A Landau-level droplet of six bosons at L = 9 with Coulomb repulsion: bounds from smaller clusters

Six bosons in the plane are restricted to one Landau level, with orbitals of angular momentum 0, 1, 2, … and total angular momentum L = 9, which leaves 26 states. A pair of relative angular momentum m (even) has the energy V_m = (2m − 1)!!/(2m)!!, which is 1/r in the lowest level, scaled. Bound the least interaction energy E.

Bounds are rounded outwards (lower ones down, upper ones up), the certificate's constant down, and the first term of each S(x) up. Gaps come from the printed numbers.

The energy is Σ V_m n_m, where n_m ≥ 0 is the mean number of pairs with that m, so conditions on the n_m bound it from below. The m of the 15 pairs sum to 6/2 times the part of L that isn't in the centre of mass, so Σ m n_m ≤ 6·9/2 = 27, a mean m ≤ 9/5. The optimum, on the convex hull of V_m, is n₀ = 1.5 and n₂ = 13.5, with V₀ = 1 and V₂ = 3/8, so E ≥ 1.5·1 + 13.5·(3/8) → 6.56.

The guiding-centre structure factor at wave number √x is a mean square. Averaged over directions, that says S(x) = 3 exp(x/2) + Σ n_m L_m(x) ≥ 0, with Laguerre's L_m. With the first term rounded up, that optimum has S(1.5) ≈ 6.36 + 1.5·1.000 + 13.5·(−0.875) ≈ −4.0. Imposing it at 19 points up to x = 5 gives 7.40, at n₀ ≈ 3.11, n₂ ≈ 10.29 and n₄ ≈ 1.61 (rounded afterwards). The rounded certificate is V_m ≥ 0.787 − 0.113 m + 0.213 L_m(1.5) for m = 0, 2, …, 8, so E ≥ 15·0.787 − 0.113·27 − 0.213·6.36 ≥ 7.39. The unrounded certificate, which isn't printed, proves the stronger 7.40.

Clusters give another bound. Let e_k(M) be the least energy of k particles with angular momentum M. Any k of the six have the same energy per pair as the whole, and a mean internal M ≤ 9(k − 1)/5, so the lower convex hull of e_k over all M ≤ 9 bounds that energy. Only M near the mean are listed, but the hull also takes in the others, bounded by diagonalization or by the hull for k − 1.
k = 3, mean M ≤ 18/5: for M = 0 to 8, e₃ ≥ 3, 3, 2.0625, 1.5937, 1.5937, 1.5395, 0.9897, 0.9897, 0.9259. The one internal state at M = 3 has (3 V₀ + 9 V₂)/4. The hull rests on M = 3 and 6, so E ≥ (15/3)·[(4/5)·1.5937 + (1/5)·0.9897] ≥ 7.36.
k = 4, mean M ≤ 27/5: for M = 1 to 9, e₄ ≥ 5.9999, 4.7499, 4.1249, 3.4999, 3.4999, 2.9901, 2.8753, 2.4446, 2.4446. The hull rests on M = 4 and 8, so E ≥ (15/6)·[(13/20)·3.4999 + (7/20)·2.4446] ≥ 7.82.
k = 5, mean M ≤ 36/5: for M = 3 to 9, e₅ ≥ 7.6562, 6.8749, 6.0937, 6.0172, 5.738, 5.028, 4.8664. The hull rests on M = 5 and 8, so E ≥ (15/10)·[(4/15)·6.0937 + (11/15)·5.028] ≥ 7.96.

From above, the best single configuration, in the orbitals 0³ 3³ (exponents are occupations), has n₀, n₂, …, n₈ ≈ 6.19, 7.31, 0.56, 0.94, 0 and, from all its unrounded n_m, E ≤ 9.30. Diagonalization gives 4.59, 7.87, 2.00, 0.55, 0.002 and E ≤ 8.22.
bound | largest matrix | E ≥ | gap/8.22 | time
pairs | 1 | 6.56 | 20% | –
pairs and S(x) | 1 | 7.40 | 10% | 1 ms
k = 3 | 10 | 7.36 | 10% | 10 ms
k = 4 | 18 | 7.82 | 4.9% | 9 ms
k = 5 | 23 | 7.96 | 3.2% | 7 ms

For L = 6 to 11, the best of these methods, rerun at each L, put E in [9.37, 9.38], [8.98, 9.38], [8.39, 8.69], [7.96, 8.22], [7.54, 7.72], [7.23, 7.60]. So it falls strictly on reaching L = 8, 9 and 10, where the lowest state can't be a centre-of-mass excitation. L = 7 is at least 0.01 above the chord from 6 to 10, so no trap term ωL makes it the ground state.